Is there a complete gap above band 1 of an oblique lattice with plane group p1?

An atom in the infinite continuum has H = −∇² + V with

V = 1.5 sin x − 2 sin y − 0.8 sin(x + y).

The coordinates are the phases bᵢ·r of the cell's reciprocal basis, so ∇² = ∂x² + 0.5∂x∂y + 1.25∂y², with energies in units of ħ²b₁²/2m. Reciprocal vectors G = (h, j) have integer entries, and |G|² = h² + 0.5hj + 1.25j². Bound Δ = min E₂(k) − max E₁(k), over the whole Brillouin zone of the primitive cell. Γ is the point k = 0.

Bounds are rounded outwards (lower ones down, upper ones up), and squared distances are rounded up. Percentages and bounds on Δ come from the printed numbers, unless marked “before rounding” or “by slope”.

Term by term V ≥ −(1.5×1 + 2×1 + 0.8×1) = −4.3, and subdividing the cell proves V ≥ v = −3.81. Treated as separate oscillators (uncertified), the wells give Δ ≈ 1.6.

well at (in units of π) | per primitive cell | V | curvatures κ | quanta √(2κ) | lowest level
(1.63, 0.60) | 1 | −3.81 | 1.33, 3.87 | 1.63, 2.78 | −1.61

Symmetry and time reversal leave 1/2 of the zone, a polygon with corners (5/38, −10/19), (−5/38, 10/19), (23/38, −8/19), (15/38, 8/19) and (15/38, −11/19), where |k|² ≤ 35/76. Plane waves up to a cutoff give upper bounds. On the rest H(k) ≥ d(G) = (|G| − |k|max)² − 3.81. If every d exceeds −0.3, subtracting Σ V|G⟩⟨G|V/(d + 0.3) over them (Schur) gives a lower matrix, whose levels below −0.3 are lower bounds at every k. Where a coarse search puts the edges, the two matrices give:

G² up to | waves | least d | E₁ at (1/2, −1/2) | E₂ at (1/2, −1/2)
4 | 11 | (√4.25 − 0.679)² − 3.81 ≈ −1.9 | ≤ −1.57, no lower bound | ≤ −0.15, no lower bound
7 | 23 | (√8.75 − 0.679)² − 3.81 ≈ 1.4 | [−1.824, −1.783] | [−0.567, −0.483]
17 | 51 | (√18.25 − 0.679)² − 3.81 ≈ 9.1 | [−1.79532, −1.79512] | [−0.51027, −0.50996]
34.25 | 97 | (√34.75 − 0.679)² − 3.81 ≈ 23.4 | [−1.79524, −1.79523] | [−0.51016, −0.51015]

With 97 waves, the symmetry points and corners show that Δ ≤ −0.51 + 1.8 = 1.29:

k | levels for V = 0 | E₁ | E₂
Γ | 0, 1 (×2) | [−1.82, −1.81] | [−0.38, −0.37]
(1/2, 0) | 1/4 (×2) | [−1.81, −1.80] | [−0.50, −0.49]
(0, 1/2) | 5/16 (×2) | [−1.81, −1.80] | [−0.41, −0.40]
(1/2, −1/2) | 7/16 (×2) | [−1.80, −1.79] | [−0.52, −0.51]
(5/38, −10/19) | 0.33 (×2) | [−1.81, −1.80] | [−0.43, −0.42]
(23/38, −8/19) | 0.46 (×3) | [−1.80, −1.79] | [−0.50, −0.49]

In between, use that H(k) − |k|² is affine in k. Cut the domain into six cells and freeze the lowest state of each centre. Its energy is at least E₁ and convex in k, so the corners prove E₁ ≤ −1.57:

corners | top Ritz value there
(0, 0), (−5/38, 10/19), (15/38, 8/19) | −1.66, −1.72, −1.67
(5/38, −10/19), (0, 0), (5/19, −1/19) | −1.66, −1.76, −1.75
(5/38, −10/19), (23/38, −8/19), (5/19, −1/19) | −1.69, −1.71, −1.71
(5/38, −10/19), (23/38, −8/19), (15/38, −11/19) | −1.73, −1.72, −1.79
(5/19, −1/19), (0, 0), (15/38, 8/19) | −1.77, −1.73, −1.62
(5/19, −1/19), (23/38, −8/19), (15/38, 8/19) | −1.77, −1.60, −1.57

For E₂, cut the domain afresh, and in each cell add to the lower matrix a large multiple of the projector on the centre's lowest state. That has rank one, so the least eigenvalue μ is still at most E₂. For any point c, μ − |k − c|² is concave in k, so its least value at the corners bounds the whole cell. With rounded entries this gives E₂ ≥ −0.80:

corners | μ there | c | squared distance to c | least difference
(0, 0), (−5/38, 10/19), (15/38, 8/19) | −0.38, −0.50, −0.55 | (0.18, 0.36) | 0.23, 0.11, 0.06 | −0.61
(5/38, −10/19), (0, 0), (5/19, −1/19) | −0.46, −0.41, −0.45 | (0.2, −0.3) | 0.08, 0.13, 0.09 | −0.54
(5/38, −10/19), (23/38, −8/19), (5/19, −1/19) | −0.43, −0.57, −0.48 | (0.45, −0.35) | 0.17, 0.03, 0.12 | −0.60
(5/38, −10/19), (23/38, −8/19), (15/38, −11/19) | −0.46, −0.53, −0.51 | (0.43, −0.46) | 0.11, 0.04, 0.03 | −0.57
(5/19, −1/19), (0, 0), (15/38, 8/19) | −0.46, −0.40, −0.51 | (0.25, 0.26) | 0.13, 0.18, 0.07 | −0.59
(5/19, −1/19), (23/38, −8/19), (15/38, 8/19) | −0.47, −0.60, −0.55 | (0.51, −0.02) | 0.07, 0.20, 0.24 | −0.80

Conversely, E₁ ≥ −1.795233 at (1/2, −1/2) and E₂ ≤ −0.510153 there too, so Δ ≤ 1.285080. The slack is the distance to that, as a share of its size. Now bisect the worst cell repeatedly, each half keeping its parent's bound if that is better. Here the corner values and distances aren't rounded. For comparison, the last column uses only that √(E + 3.81) has slope at most 1 in k, with at least as many cells.

cells | max E₁ ≤ | min E₂ ≥ | Δ ≥ | slack | time | Δ ≥, by slope
3 + 3 | −1.26 | −0.90 | 0.36 | 72% | 42 ms | −3.46
6 + 6 | −1.57 | −0.79 | 0.78 | 39% | 0.1 s | −1.83
24 + 24 | −1.752 | −0.525 | 1.227 | 4.5% | 0.4 s | −0.04
100 + 100 | −1.7904 | −0.5103 | 1.2801 | 0.39% | 1.7 s | 0.68
400 + 100 | −1.795224 | −0.510213 | 1.285011 | 0.0054% | 3.1 s | 1.01

So 1.285011 ≤ Δ ≤ 1.285080, and the gap is complete. Before rounding, the cutoff's uncertainty in the two levels behind the upper bound makes up under 1% of this interval. Discarding the cells whose bounds rule them out puts the maximum within 0.048 of (1/2, −1/2) and the minimum within 0.089 of (1/2, −1/2), up to symmetry. The oscillator estimate is about 1.2 times the gap.

The same proof at other depths gives:

V scaled by | max E₁ | min E₂ | Δ
0.25 | [0.05, 0.06] | [0.30, 0.32] | [0.24, 0.27]
0.5 | [−0.51, −0.50] | [0.17, 0.18] | [0.67, 0.69]
0.75 | [−1.14, −1.12] | [−0.13, −0.12] | [0.99, 1.02]
1 | [−1.795233, −1.795224] | [−0.510213, −0.510153] | [1.285011, 1.285080]